Do 5dσ and 5fπ cross in BH⁵⁺?

An electron in ℝ³ has H = −½Δ − 5/r_A − 1/r_B in atomic units, with A and B fixed R apart. In ξ = (r_A+r_B)/R and η = (r_B−r_A)/R, the level 5dσ has axial angular momentum m = 0, 2 nodes in ξ and 2 nodes in η, and 5fπ has m = 1, one node in ξ and 2 nodes in η (the names are those of the united atom). Are their energies E(R) ever equal?

Bounds are rounded outwards (lower ones down, upper ones up). The column "apart by at least" and the percentage come from the printed bounds.

5dσ starts from charge 6's 5d as −18/25 − 0.02743R². 3sσ, 4pσ and 5dσ never cross, so at large R they end at −25/18 (n = 3 on A), −25/32 (n = 4 on A) and −1/2 (n = 5 on A), 5dσ with parabolic numbers n₁ = 2, n₂ = 2. There it is about −1/2 − 1/R.
5fπ starts from charge 6's 5f as −18/25 − 0.006857R². 3pπ, 4dπ and 5fπ never cross, so at large R they end at −25/18 (n = 3 on A), −25/32 (n = 4 on A) and −1/2 (n = 5 on A), 5fπ with parabolic numbers n₁ = 1, n₂ = 2. There it is about −1/2 − 1/R − 3/(2R²).
These series put 5dσ lower at small R and 5fπ lower at large R.

With E = −2p²/R², 2r_Ar_B(H−E) is the sum of X = −∂(ξ²−1)∂ + m²/(ξ²−1) + p²(ξ²−1) − 6Rξ on ξ > 1 and Y = −∂(1−η²)∂ + m²/(1−η²) + p²(1−η²) − 4Rη on |η| < 1. 5dσ pairs X's third eigenvalue α with Y's third β, and 5fπ the second with the third. As α + β grows with p and vanishes at the level, a level is above a trial energy exactly when its α + β > 0 there. On Laguerre and Legendre series, X and Y are diagonal plus a sum of squares. Dropping the squares beyond a cut gives exact floors under α and β, and zeroing the coefficients beyond it gives ceilings.
At R = 2 and p = 1.23, 5dσ has α ≤ −8.37 and β ≤ 8.21, so α + β ≤ −0.16; 5fπ has α ≥ −13.0 and β ≥ 13.3, so α + β ≥ 0.3. So 5dσ < −2(1.23/2)² < 5fπ.
At R = 3 and p = 1.81, 5dσ has α ≥ −10.02 and β ≥ 10.18, so α + β ≥ 0.16; 5fπ has α ≤ −15.07 and β ≤ 14.85, so α + β ≤ −0.22. So 5fπ < −2(1.81/3)² < 5dσ.
Hence they cross between 2 and 3. At 3, cuts at N Laguerre and L Legendre terms give:
N | L | 5fπ | 5dσ | apart by at least | time
4 | 4 | [−0.824, −0.711] | [−0.811, −0.675] | overlap | 6 ms
4 | 6 | [−0.741, −0.735] | [−0.733, −0.715] | 0.002 | 5 ms
5 | 8 | [−0.7364, −0.7363] | [−0.7225, −0.7223] | 0.0138 | 6 ms

Bisecting [2, 3], with cuts that enclose each level to 1/30 of their difference before rounding:
R | 5dσ | 5fπ | lower | N, L (each the larger of the two levels')
2.5 | [−0.7444, −0.7443] | [−0.7404, −0.7402] | 5dσ | 5, 8
2.8 | [−0.7311, −0.7309] | [−0.7387, −0.7384] | 5fπ | 5, 8
2.6 | [−0.739862, −0.739861] | [−0.739911, −0.739909] | 5fπ | 6, 9
2.55 | [−0.7422, −0.7420] | [−0.7402, −0.7401] | 5dσ | 5, 8
2.58 | [−0.74077, −0.74075] | [−0.74001, −0.74000] | 5dσ | 5, 8
2.59 | [−0.74031, −0.74030] | [−0.73997, −0.73995] | 5dσ | 5, 9
2.595 | [−0.74009, −0.74008] | [−0.73994, −0.73993] | 5dσ | 5, 9
A crossing lies in [2.595, 2.6], a range of 0.19%. The product RE falls as R grows, by the virial theorem, so the energy there is between 2.6×(−0.73987)/2.595 ≥ −0.7413 and 2.595×(−0.74008)/2.6 ≤ −0.7386, using long cuts for 5dσ's floor at 2.6 and its ceiling at 2.595.

There, uncertified, 5dσ has kinetic energy 0.624, ⟨ξ⟩ = 2.33 and ⟨η⟩ = −0.24 in its eigenfunctions of X and Y, and 5fπ has 0.727, 2.46 and −0.13, so the slopes differ by 0.103/2.60 ≈ 0.040.

Since RE falls, on a stretch [x, y] the difference 5dσ − 5fπ is at least (y × 5dσ's floor at y − x × 5fπ's ceiling at x)/y:
on [5.74, 6], (5.74×0.674 − 6×0.64)/6 ≥ 0.00479;
on [5.49, 5.74], (5.49×0.68 − 5.74×0.644)/5.74 ≥ 0.00638;
on [5.24, 5.49], (5.24×0.686 − 5.49×0.649)/5.49 ≥ 0.00576;
on [5, 5.24], (5×0.692 − 5.24×0.654)/5.24 ≥ 0.00630;
on [4.77, 5], (4.77×0.697 − 5×0.66)/5 ≥ 0.00493;
on [4.55, 4.77], (4.55×0.703 − 4.77×0.665)/4.77 ≥ 0.00557;
on [4.35, 4.55], (4.35×0.708 − 4.55×0.671)/4.55 ≥ 0.00587;
on [3, 3.002], (3×0.736 − 3.002×0.723)/3.002 ≥ 0.0125.
With 12 more such stretches, not shown, that excludes a crossing from 3 to 6.